Effective mass along ∇x from the ground state's density, in an orthorhombic lattice with space group Pbcn

In the infinite continuum, H = −∇² + (∇²√ρ)/√ρ has ground state √ρ, where

ρ = 1 + 0.35 C₁ − 0.8 C₂ − 0.5 C₃
C₁ = cos x cos y
C₂ = cos x sin y sin z
C₃ = sin x sin 2y cos z

The coordinates are the phases of the reciprocal basis vectors, in which ∇² = ∂x² + 0.75∂y² + 1.25∂z². For small k along ∇x the lowest band is φ|k|². Bound φ = m/m*, which is also a mean-field condensate's superfluid fraction at this density.

Bounds are rounded outwards (lower ones down, upper ones up). Percentages come from the printed numbers.

For periodic u, the state √ρ exp(iκ(x + u)) has energy κ²J, where J = ⟨ρ|∇(x + u)|²⟩ is a mean over the cell. The best u is exact to order κ², so φ = min J. Subdividing the cell proves 0.12 ≤ ρ ≤ 1.88, so φ ≥ 0.12. By Cauchy–Schwarz, any conserved current also gives a lower bound. A uniform one gives φ ≥ 1/⟨1/ρ⟩ ≥ 0.81, and straight streamlines (Leggett) the mean of each line's harmonic mean, φ ≥ 0.83. At fixed x, ρ averages to 1, so no u(x) improves on φ ≤ 1.

Any u has a residual r = ∇·ρ∇(x + u), and correcting it would lower J by exactly ⟨r (−∇·ρ∇)⁻¹ r⟩. Replacing ρ there by its extremes puts the minimum between J − R/0.12 and J − R/1.88, where R = ⟨r (−∇²)⁻¹ r⟩. These 18 waves are needed, with −∇²f = tf:

wave | t | mean square
f₁ = sin x cos y | 1.75 | 1/4
f₂ = sin x sin y sin z | 3 | 1/8
f₃ = cos x sin 2y cos z | 5.25 | 1/8
f₄ = sin y cos z | 2 | 1/4
f₅ = sin 2x | 4 | 1/2
f₆ = cos y sin 2z | 5.75 | 1/4
f₇ = cos 2x sin y cos z | 6 | 1/8
f₈ = sin 2x cos 2y | 7 | 1/4
f₉ = sin 3y cos z | 8 | 1/4
f₁₀ = sin 2x sin 2y sin z | 8.25 | 1/8
f₁₁ = sin 2x cos 2z | 9 | 1/4
f₁₂ = cos 2x cos y sin 2z | 9.75 | 1/8
f₁₃ = cos 3y sin 2z | 11.75 | 1/4
f₁₄ = cos 2x sin 3y cos z | 12 | 1/8
f₁₅ = sin 2x cos 2y cos 2z | 12 | 1/8
f₁₆ = cos 2x cos 3y sin 2z | 15.75 | 1/8
f₁₇ = sin 2x cos 4y | 16 | 1/4
f₁₈ = sin 2x cos 4y cos 2z | 21 | 1/8

∇x·∇C₁ = −f₁, ∇x·∇C₂ = −f₂ and ∇x·∇C₃ = f₃. So u = 0 has r = −0.35 f₁ + 0.8 f₂ − 0.5 f₃ and R = 0.35²×(1/4)/1.75 + 0.8²×(1/8)/3 + 0.5²×(1/8)/5.25 ≈ 0.05012, giving 0.582 ≤ φ ≤ 0.974, which gains nothing from below. Next vary u in f₁, f₂ and f₃.

−∇·(C₁∇f₁) = (1/2) f₅ + (7/8) f₈
−∇·(C₂∇f₁) = (7/8) f₁₀
−∇·(C₃∇f₁) = −(3/16) f₄ − (5/16) f₇ + (9/16) f₉ − (17/16) f₁₄
−∇·(C₁∇f₂) = (19/16) f₁₀
−∇·(C₂∇f₂) = (1/4) f₅ − (7/16) f₈ − (9/16) f₁₁ + (3/4) f₁₅
−∇·(C₃∇f₂) = (7/32) f₆ − (15/32) f₁₂ − (19/32) f₁₃ + (27/32) f₁₆
−∇·(C₁∇f₃) = (11/16) f₄ + (19/16) f₇ + (23/16) f₉ + (31/16) f₁₄
−∇·(C₂∇f₃) = (1/2) f₆ + (3/4) f₁₂ − (7/8) f₁₃ − (9/8) f₁₆
−∇·(C₃∇f₃) = (1/4) f₅ + (9/16) f₁₁ − f₁₇ − (21/16) f₁₈

With coefficients c₁, c₂ and c₃, J = 1 + 0.175 c₁ − 0.2 c₂ + 0.125 c₃ + 0.4375 c₁² + 0.375 c₂² + 0.65625 c₃². Near its minimum, u = −0.2 f₁ + 0.27 f₂ − 0.1 f₃ has J ≈ 0.9499 and
r = −0.01 f₂ + 0.025 f₃ + 0.0428125 f₄ + 0.0765 f₅ − 0.01046875 f₆ + 0.0728125 f₇ − 0.03325 f₈ − 0.0059375 f₉ − 0.25221875 f₁₀ − 0.149625 f₁₁ − 0.12328125 f₁₂ − 0.01015625 f₁₃ + 0.1740625 f₁₄ + 0.162 f₁₅ + 0.20390625 f₁₆ + 0.05 f₁₇ + 0.065625 f₁₈.
Then R ≈ 0.00390 (its largest parts being 25% from f₁₀, 19% from f₅ and 16% from f₁₁), so 0.917 ≤ φ ≤ 0.948. The best u has the symmetry of ∇x·∇ρ, and all such waves up to a cutoff give:

symmetrized waves in u | J ≤ | φ ≥ | φ ≤ | width/(1 − φ) | time
5 with t ≤ 5.25 | 0.949 | 0.924 | 0.948 | 44% | 10 ms
11 with t ≤ 7.75 | 0.949 | 0.924 | 0.948 | 44% | 4 ms
25 with t ≤ 13 | 0.9460 | 0.9402 | 0.9456 | 9.8% | 1 ms
56 with t ≤ 21.75 | 0.9452 | 0.9439 | 0.9452 | 2.4% | 13 ms
124 with t ≤ 38 | 0.94502 | 0.94480 | 0.94501 | 0.38% | 16 ms
274 with t ≤ 63.75 | 0.944980 | 0.944956 | 0.944978 | 0.040% | 22 ms
471 with t ≤ 91.75 | 0.9449751 | 0.9449708 | 0.9449748 | 0.0073% | 54 ms

So 1.0582292 ≤ m*/m ≤ 1.0582338. Second order in ρ − 1 gives 1 − 0.05012, which is provably too high, by about 8.9% of 1 − φ. Along ∇y, φ lies in [0.9445, 0.9446], so that direction is heavier. Along ∇z, φ lies in [0.9550, 0.9551], so that direction is lighter.

Changing the modulation gives:

ρ | second order | certified φ
1 + 0.175 C₁ − 0.4 C₂ − 0.25 C₃ | 0.9875 | [0.9872, 0.9873]
1 − 0.8 C₂ − 0.5 C₃ | 0.9674 | [0.9649, 0.9650]
1 + 0.35 C₁ − 0.5 C₃ | 0.9765 | [0.9755, 0.9756]
1 + 0.35 C₁ − 0.8 C₂ | 0.9558 | [0.9524, 0.9525]